A ±J spin glass on the triangular tube, repeating every 21 sites

The infinite triangular tube has sites (0,0,0), (0,1,0), (0,0,1), repeated with period (1,0,0), with metric R² = x² + y² + yz + z². Spins σ = ±1 have H = −Σ J σσ′, with bonds on the pairs at R² = 1. The couplings have period (7,0,0). A cell's sites are a (0,0,0), b (1,0,0), c (2,0,0), d (3,0,0), e (4,0,0), f (5,0,0), g (6,0,0), h (0,1,0), i (1,1,0), j (2,1,0), k (3,1,0), l (4,1,0), m (5,1,0), n (6,1,0), o (0,0,1), p (1,0,1), q (2,0,1), r (3,0,1), s (4,0,1), t (5,0,1), u (6,0,1). Two letters name a bond, which may cross into the next cell. Unless listed, J = 1.

Sample 1: J = −1 on ao, cq, de, dk, ef, es, fg, fm, ft, hn, ho, ij, ip, jk, kl, kr, lm, mn, mt, nu, ou, pq, qr.
Sample 2: J = −1 on ab, ao, bi, dk, fg, ho, ij, ls, rs, tu.
Sample 3: J = −1 on ab, ag, ao, bc, dk, dr, el, fg, ij, jk, kl, ls, mn, mt, ou.
Sample 4: J = −1 on ab, ft, ij, jk, kr, lm, nu, ou.

Bound each sample's ground-state energy per cell, E₀, over all configurations of the infinite lattice.

Per cell, E = −S + 2W, where S is the sum of the strengths |J|, and W is that sum over the broken (positive) terms. A loop with a negative product of J is frustrated: it must break a bond. If such loops are weighted so that those through each term add to at most its strength, their total weight is at most W. Those tried here repeat no letter, and loops must close in the infinite lattice.

Sample 1 has S = 42. Its shortest candidates have 3 terms (bip, cjq, els, fmt, gnu), and the best weights give W ≥ 5. Breaking bi, cj, el, fm, gn in every cell would pay for these, but gives abpo no break. Allowing up to 4 terms (15 candidates) gives 7.
The certificate puts weight 1 on abpo, agnh, bcji, delk, efts, jkrq, mnut. So E₀ ≥ −42 + 2·7 = −28.
Setting σ = +1 only on c, d, f, j, l, n, o, p, r, s breaks bc, bp, el, gn, jq, mt, st, so W = 7 and E₀ = −28. The shortest loops proved 71% of W. A ground state can break terms with spare strength only at zero density, and here these are cd, cq, dr, fg, fm, gu, hi, ho, ip, lm, ls, ou, pq, rs.

Sample 2 has S = 42. Its shortest candidates have 3 terms (bip, dkr, els), and the best weights give W ≥ 3. Breaking bi, dk, el in every cell would pay for these, but gives aguo no break. Allowing up to 4 terms (13 candidates) gives 6.
The certificate puts weight 1 on bip, cdkj, desr, fgnm, hnuo, lmts. So E₀ ≥ −42 + 2·6 = −30.
Setting σ = +1 only on a, g, h, i, n, s, u breaks dk, es, ip, mn, ou, st, so W = 6 and E₀ = −30. The shortest loops proved 50% of W. Strength is spare on ab, ag, ah, ao, bc, cq, ef, el, ft, gu, hi, ij, jq, kl, kr, op, pq, qr, tu.

Sample 3 has S = 42. Its shortest candidates have 3 terms (aho, fmt), and the best weights give W ≥ 2. Breaking ah, fm in every cell would pay for these, but gives aguo no break. Allowing up to 4 terms (14 candidates) gives 7.
The certificate puts weight 1 on abih, bcqp, desr, efml, fgut, hnuo, jkrq. So E₀ ≥ −42 + 2·7 = −28.
Setting σ = +1 only on a, c, d, j, l, m breaks ah, cq, de, fg, fm, jq, ou, so W = 7 and E₀ = −28. The shortest loops proved 29% of W. Strength is spare on ag, ao, cd, cj, dk, gn, ij, ip, kl, ls, mn, mt, op, st.

Sample 4 has S = 42. Its shortest candidates have 3 terms (dkr, fmt, gnu), and the best weights give W ≥ 3. Breaking dk, fm, gn in every cell would pay for these, but gives abpo no break. Allowing up to 4 terms (15 candidates) gives 7.
The certificate puts weight 1 on abih, aguo, cdkj, efml, ijqp, klsr, mnut. So E₀ ≥ −42 + 2·7 = −28.
Setting σ = +1 only on f, g, k, m, n, and reversing all spins with each step of (7,0,0), breaks ab, dk, ef, gu, ij, kl, mt, so W = 7 and E₀ = −28. The shortest loops proved 43% of W. Strength is spare on bc, bp, cq, de, dr, es, fg, ft, gn, hn, ho, op, qr, st.

All this took 0.2 s, with the cell's loops already listed.